Frustrating spins 1 and 5/2 on a square pyramid

Sites 1, 2, 3, 4 have spin s = 5/2; site 5 has spin s = 1. H = Σ J Sᵢ·Sⱼ over 8 bonds:
J = 2 on 1–5, 3–5
J = 1 on 1–2, 1–4, 2–3, 3–4
J = x on 2–5, 4–5
As x rises from 0, bound the first point x* at which the ground state's total spin changes.

Bounds are rounded outwards (lower ones down, upper ones up), and the intercepts and slopes of the states' lines are rounded up. Percentages come from the printed bounds.

Write H = A + xB. For x ≤ 0, Lieb–Mattis applies to the sublattices {1,3} and {2,4,5}, of spins 2×5/2 = 5 and 2×5/2 + 1 = 6, so S = 1. Let E be the lowest energy with S = 1, and F that of the other 11 sectors. Certified diagonalization (<0.1 s) gives, at x = 0:
S | multiplets | energy ≥ | slope ⟨B⟩ ≤
0 | 15 | −36.001 | 4.001
1 | 42 | −40.909 | 4.959
2 | 60 | −38.724 | 4.875
3 | 69 | −35.441 | 4.748
4 | 69 | −31.050 | 4.575
The 7 sectors left out have energy ≥ −25.540.

Split B into solvable pieces, with S(…) summing spins:
  S₅·S(2,4) ≥ −1×(5 + 1) = −6
So B ≥ −6. By Weyl, F ≥ −38.724 − 6x while E's state at x = 0 gives E ≤ −40.908 + 4.959x, so x* ≥ 2.184/10.959 ≥ 0.199.

E and F are concave, so they lie above their chords and below their states' lines ⟨A⟩ + x⟨B⟩. The spin holds while one of E's lines is under F's chords, and has changed once one of F's lines is under E's chords.
x = 2: E ≥ −33.001 with line −29.999 − 1.499x, and F ≥ −33.001 (S = 0) with line −30.999 − 0.999x.
  −40.908 + 4.959x minus F's chord is −2.184 at 0 and 2.011 at 2, so x* ≥ 2×2.184/4.195 ≥ 1.04.
x = 1: E ≥ −36.001 with line −40.799 + 4.801x, and F ≥ −34.001 (S = 2) with line −38.399 + 4.401x.
  −40.799 + 4.801x minus F's chord is −1.997 at 1 and 1.804 at 2, so x* ≥ 1 + 1×1.997/3.801 ≥ 1.52.
x = 1.5: E ≥ −33.734 with line −39.672 + 3.96x, and F ≥ −32.501 (S = 0) with line −30.999 − 0.999x.
  −39.672 + 3.96x minus F's chord is −1.231 at 1.5 and 1.249 at 2, so x* ≥ 1.5 + 0.5×1.231/2.48 ≥ 1.74.
x = 1.8: E ≥ −32.923 with line −34.525 + 0.891x, and F ≥ −32.801 (S = 0) with line −30.999 − 0.999x.
  [1.5, 1.8] is safe: at worst, at 1.8, −32.921 < −32.801.
  −34.525 + 0.891x minus F's chord is −0.1202 at 1.8 and 0.258 at 2, so x* ≥ 1.8 + 0.2×0.1202/0.3782 ≥ 1.86.
x = 1.9: E ≥ −32.9018 with line −32.0883 − 0.4281x, and F ≥ −32.9001 (S = 0) with line −30.9999 − 0.9999x.
  [1.8, 1.9] is safe: at worst, at 1.9, −32.9016 < −32.9001.
  −32.0883 − 0.4281x minus F's chord is −0.00159 at 1.9 and 0.0565 at 2, so x* ≥ 1.9 + 0.1×0.00159/0.05809 ≥ 1.90.
x = 1.95: E ≥ −32.9376 with line −31.0045 − 0.9912x, and F ≥ −32.9501 (S = 0) with line −30.9999 − 0.9999x.
  −32.0883 − 0.4281x minus F's chord is −0.00159 at 1.9 and 0.027005 at 1.95, so x* ≥ 1.9 + 0.05×0.00159/0.028595 ≥ 1.9027.
  −30.9999 − 0.9999x minus E's chord is 0.00209 at 1.9 and −0.012105 at 1.95, so x* ≤ 1.9 + 0.05×0.00209/0.014195 ≤ 1.9074.

So 1.9027 ≤ x* ≤ 1.9074. The width is 0.25% of the lower end, and Weyl's bound reached 10% of that end. To first order in x, S = 0 would cross at (−36.001 + 40.909)/(4.959 − 4.001) ≈ 5.12. Classical spins start to cant near 1.43. Further diagonalization finds a ground state with S = 0 at x = 1.92; S = 0 or 1 (tied to rounding) at x = 2; S = 1 at x = 3, 5 and 10.